Density-matrix conditions for a 12-site piece of the triangular lattice in the extended Hubbard model

The sites, with one orbital each, lie on a triangular grid:

           1
 2   3   4   5   6   7   8
   9      10  11      12

The 17 nearest-neighbour bonds are 2–3–…–8, 10–11, 1–4, 1–5, 2–9, 3–9, 4–10, 5–10, 5–11, 6–11, 7–12 and 8–12. The Hamiltonian is H = −t Σ hᵢⱼ + U Σ nᵢ↑nᵢ↓ + V Σ (nᵢ − 1)(nⱼ − 1), where hᵢⱼ = Σσ (c†ᵢσ cⱼσ + h.c.) hops along a bond. Here t = −1, U = 12 and V = 1.5 on the bonds, so energies are in units of |t|.

We bound E₀, the lowest energy of this finite lattice model with 10 electrons and any spin, by minimizing ⟨H⟩ under conditions that every two-electron density matrix obeys. The dual solutions are verified in interval arithmetic.

Bounds are rounded outwards (lower ones down, upper ones up, after a tiny safety margin that can shift even round values). Gaps, gains and their percentages come from the printed numbers.

The one-electron levels are −2.048, −1.892, −1.381, −1 (three times), −0.443, 0.198, 1, 2.015, 2.219 and 3.331, so 10 free electrons leave an open shell, with four in the three orbitals at −1. The best determinant found, with Sᶻ = 3, gives E₀ ≤ −6.066 and a Lanczos vector of spin 0 over 627,264 determinants gives E₀ ≤ −7.026, a correlation energy of 0.960.

Averaged over spin rotations and the four permutations of the sites that preserve H, the one- and two-electron density matrices have 2967 distinct entries, which fix ⟨H⟩ and are tied by ⟨Σnᵢ⟩ = 10 and ⟨c†c(Σnᵢ − 10)⟩ = 0. Condition D asks for ⟨A†A⟩ ≥ 0 for every combination A of products cc, which gives blocks of 78 singlet and 66 triplet pairs. Alone, it lets all 45 electron pairs take the ground state of two electrons with the one-body terms divided by 9, after the products of charges are expanded. That energy is at least −1.5198 for a singlet and −1.5198 for a triplet, so E₀ ≥ 25.5 + 45×(−1.5198) = −42.8910. This puts 4.50 electrons in one orbital.

Q does the same for c†c†, and G for c†c less a constant, with 144 charge and 144 spin operators. T1 and T2 ask for ⟨A†A + AA†⟩ ≥ 0 with A made of ccc or of c†cc, in which three-electron terms cancel. Here their terms lie on at most two sites or on one of the 24 connected triples. Symmetry splits the blocks further.

conditions | largest block | seconds | E₀ ≥ | gap/correlation energy
DQ | 57 | 6.8 | −22.926 | 1656%
DG | 102 | 9.9 | −9.602 | 268%
DQG | 102 | 11 | −9.355 | 243%
DQG + T1 | 134 | 17 | −8.396 | 143%
DQG + T2 terms within a bond | 102 | 16 | −9.007 | 206%
DQG + T2 terms on any two sites | 286 | 21 | −8.529 | 157%
DQG + T1 + T2 | 412 | 47 | −7.961 | 97%

The optima found violate the missing conditions by these lowest eigenvalues, for A with a unit vector of coefficients over distinct products of spin orbitals.

optimum | Q (singlet, triplet) | G (charge, spin) | T1 (spin ½, 3/2) | T2 (spin ½, 3/2)
D | −3.5, −1.5 | −18, −4.5 | −3.6, −1.4 | −15, −3.3
DQ | imposed | −3.2, −2.0 | −0.50, −0.49 | −3.0, −0.75
DG | −0.093, ≥ 0 | imposed | −0.099, −0.0037 | −0.12, −0.076
DQG | imposed | imposed | −0.076, −0.0028 | −0.11, −0.067
DQG + T1 | imposed | imposed | imposed | −0.051, −0.051

A most violated T2 operator at the DQG optimum has 3%, 81% and 16% of its weight on one, two and three sites. Of the 1.394 that T1 and T2 gain together, T1 alone brings 69% and T2 within bonds 25%. Taking one block out of DQG lowers its unrounded bound by 13.562 for G's charge block, 4.204 for D's singlets, 0.308 for G's spin block, 0.247 for Q's singlets and 0.094 for D's triplets, and by under 0.001 for Q's triplets. Some of the uncertified optimal moments compare with the symmetry-averaged trial state's as follows.

moment | DQ | DQG | all five | trial state
⟨n₁⟩ | 0.975 | 0.867 | 0.866 | 0.920
⟨n₂⟩ | 0.627 | 0.833 | 0.835 | 0.833
⟨n₃⟩ | 0.815 | 0.814 | 0.807 | 0.809
⟨n₄⟩ | 0.973 | 0.821 | 0.827 | 0.809
⟨n₅⟩ | 0.987 | 0.840 | 0.853 | 0.875
⟨n₁↑n₁↓⟩ | 0.000 | 0.004 | 0.007 | 0.011
⟨n₂↑n₂↓⟩ | 0.000 | 0.005 | 0.009 | 0.004
⟨n₃↑n₃↓⟩ | 0.000 | 0.010 | 0.022 | 0.028
⟨n₄↑n₄↓⟩ | 0.000 | 0.014 | 0.026 | 0.021
⟨n₅↑n₅↓⟩ | 0.000 | 0.016 | 0.030 | 0.033
⟨h₁₄⟩ | −0.051 | −0.586 | −0.495 | −0.294
⟨h₁₅⟩ | −0.034 | −0.628 | −0.603 | −0.663
⟨h₂₃⟩ | −0.526 | −0.592 | −0.568 | −0.626
⟨h₂₉⟩ | −0.747 | −0.616 | −0.548 | −0.333
⟨h₃₄⟩ | −0.137 | −0.685 | −0.784 | −0.737
⟨S₁·S₄⟩ | 0.000 | −0.161 | −0.088 | 0.016
⟨S₁·S₅⟩ | 0.000 | −0.225 | −0.232 | −0.456
⟨S₂·S₃⟩ | 0.000 | −0.078 | −0.111 | −0.166
⟨S₂·S₉⟩ | 0.000 | −0.150 | −0.114 | 0.163
natural occupation 4 | 1.000 | 1.141 | 1.140 | 1.318
natural occupation 5 | 1.000 | 1.141 | 1.109 | 1.000
natural occupation 6 | 1.000 | 1.130 | 1.103 | 1.000
natural occupation 7 | 1.000 | 0.735 | 0.715 | 0.678

As the electron number N varies, the first three rungs give these lower bounds.

N | best determinant | trial spin | E₀ ≤ | DQ | DG | DQG | last gap/correlation energy
6 | −4.357 | 0 | −4.554 | −10.153 | −5.158 | −5.152 | 304%
7 | −6.715 | 1/2 | −7.028 | −14.182 | −7.538 | −7.516 | 156%
8 | −7.709 | 1 | −8.268 | −18.139 | −9.112 | −9.078 | 145%
9 | −7.549 | 3/2 | −8.279 | −21.058 | −9.817 | −9.700 | 195%
10 | −6.066 | 0 | −7.026 | −22.926 | −9.602 | −9.355 | 243%
11 | −4.445 | 1/2 | −5.568 | −24.236 | −8.116 | −7.906 | 208%
12 | −2.455 | 0 | −3.349 | −25.501 | −4.503 | −4.318 | 108%